Is there a bond in the 3pπ state of NH⁷⁺?

An electron in ℝ³ has H = −½Δ − 7/r_A − 1/r_B in atomic units, with A and B fixed R apart. In ξ = (r_A+r_B)/R and η = (r_B−r_A)/R, the level that becomes 3p in the united atom, 3pπ, has axial angular momentum m = 1, one node in ξ and no node in η. With its energy E(R), does W = E + 7/R have a well, or dip under its limit at infinite R?

Bounds are rounded outwards (lower ones down, upper ones up), with distances after "good to" rounded up. The percentage and the limit on t come from the printed numbers, and are rounded down.

At large R, 3pπ becomes A's n = 3 parabolic state with n₁ = 1, n₂ = 0, at −49/18. There W ≈ −49/18 + 6/R + 9/(14R²) + 9/(49R³) (uncertified), which repels at long range through the charges 1 and 6 of the fragments.

With E = −2p²/R², 2r_Ar_B(H−E) is the sum of X = −∂(ξ²−1)∂ + 1/(ξ²−1) + p²(ξ²−1) − 8Rξ on ξ > 1 and Y = −∂(1−η²)∂ + 1/(1−η²) + p²(1−η²) − 6Rη on |η| < 1. X's second eigenvalue α and Y's lowest β grow with p and cancel at the level, so 3pπ lies above a trial energy exactly when α + β > 0 there. On Laguerre and Legendre series, X and Y are diagonal plus a sum of squares. Dropping the squares beyond a cut gives exact floors under α and β, and zeroing the coefficients beyond it gives ceilings. At R = 25, cuts at N Laguerre and L Legendre terms give:
N | L | W ≥ | W ≤ | above −49/18?
3 | 10 | −3.554 | −2.252 | undecided
3 | 12 | −2.949 | −2.397 | undecided
3 | 14 | −2.602 | −2.457 | yes
3 | 16 | −2.503 | −2.476 | yes
3 | 18 | −2.485 | −2.480 | yes
3 | 20 | −2.482 | −2.481 | yes

By the virial theorem the product RE falls as R grows, with slope −⟨−½Δ⟩. So a floor under E at R keeps W ≥ −49/18 inwards as far as (RE + 7)/(−49/18). From R = 25:
E(25) ≥ −2.77, so RW ≥ 25×(−2.77) + 7 = −62.25, good to 22.9.
E(22.9) ≥ −2.77, so RW ≥ 22.9×(−2.77) + 7 = −56.433, good to 20.8.
E(20.8) ≥ −2.77, so RW ≥ 20.8×(−2.77) + 7 = −50.616, good to 18.6.
E(18.6) ≥ −2.78, so RW ≥ 18.6×(−2.78) + 7 = −44.708, good to 16.5.
E(16.5) ≥ −2.79, so RW ≥ 16.5×(−2.79) + 7 = −39.035, good to 14.4.
E(14.4) ≥ −2.79, so RW ≥ 14.4×(−2.79) + 7 = −33.176, good to 12.2.
E(12.2) ≥ −2.8, so RW ≥ 12.2×(−2.8) + 7 = −27.16, good to 10.
E(10) ≥ −2.82, so RW ≥ 10×(−2.82) + 7 = −21.2, good to 7.8.
E(7.8) ≥ −2.84, so RW ≥ 7.8×(−2.84) + 7 = −15.152, good to 5.6.
E(5.6) ≥ −2.89, so RW ≥ 5.6×(−2.89) + 7 = −9.184, good to 3.4.
E(3.4) ≥ −2.97, so RW ≥ 3.4×(−2.97) + 7 = −3.098, good to 1.2.
E(1.2) ≥ −3.21, so RW ≥ 1.2×(−3.21) + 7 = 3.148, which isn't negative.
These 12 steps (60 ms) prove W ≥ −49/18 for all R ≤ 25. They exclude neither a well above −49/18 nor one beyond 25. The 6/R alone would allow steps of 6/(49/18) ≈ 2.2; the first is 2.1, and the shortest but the last 2.1.

At R = 25, E ≤ −2.7611 lies at least 0.0388 under −49/18, which is at least 13.8% of the repulsion 7/25. Multiplying both charges by t and dividing R by t multiplies E by t² and the repulsion by t³, so 3pπ would dip under its limit for t < 0.138.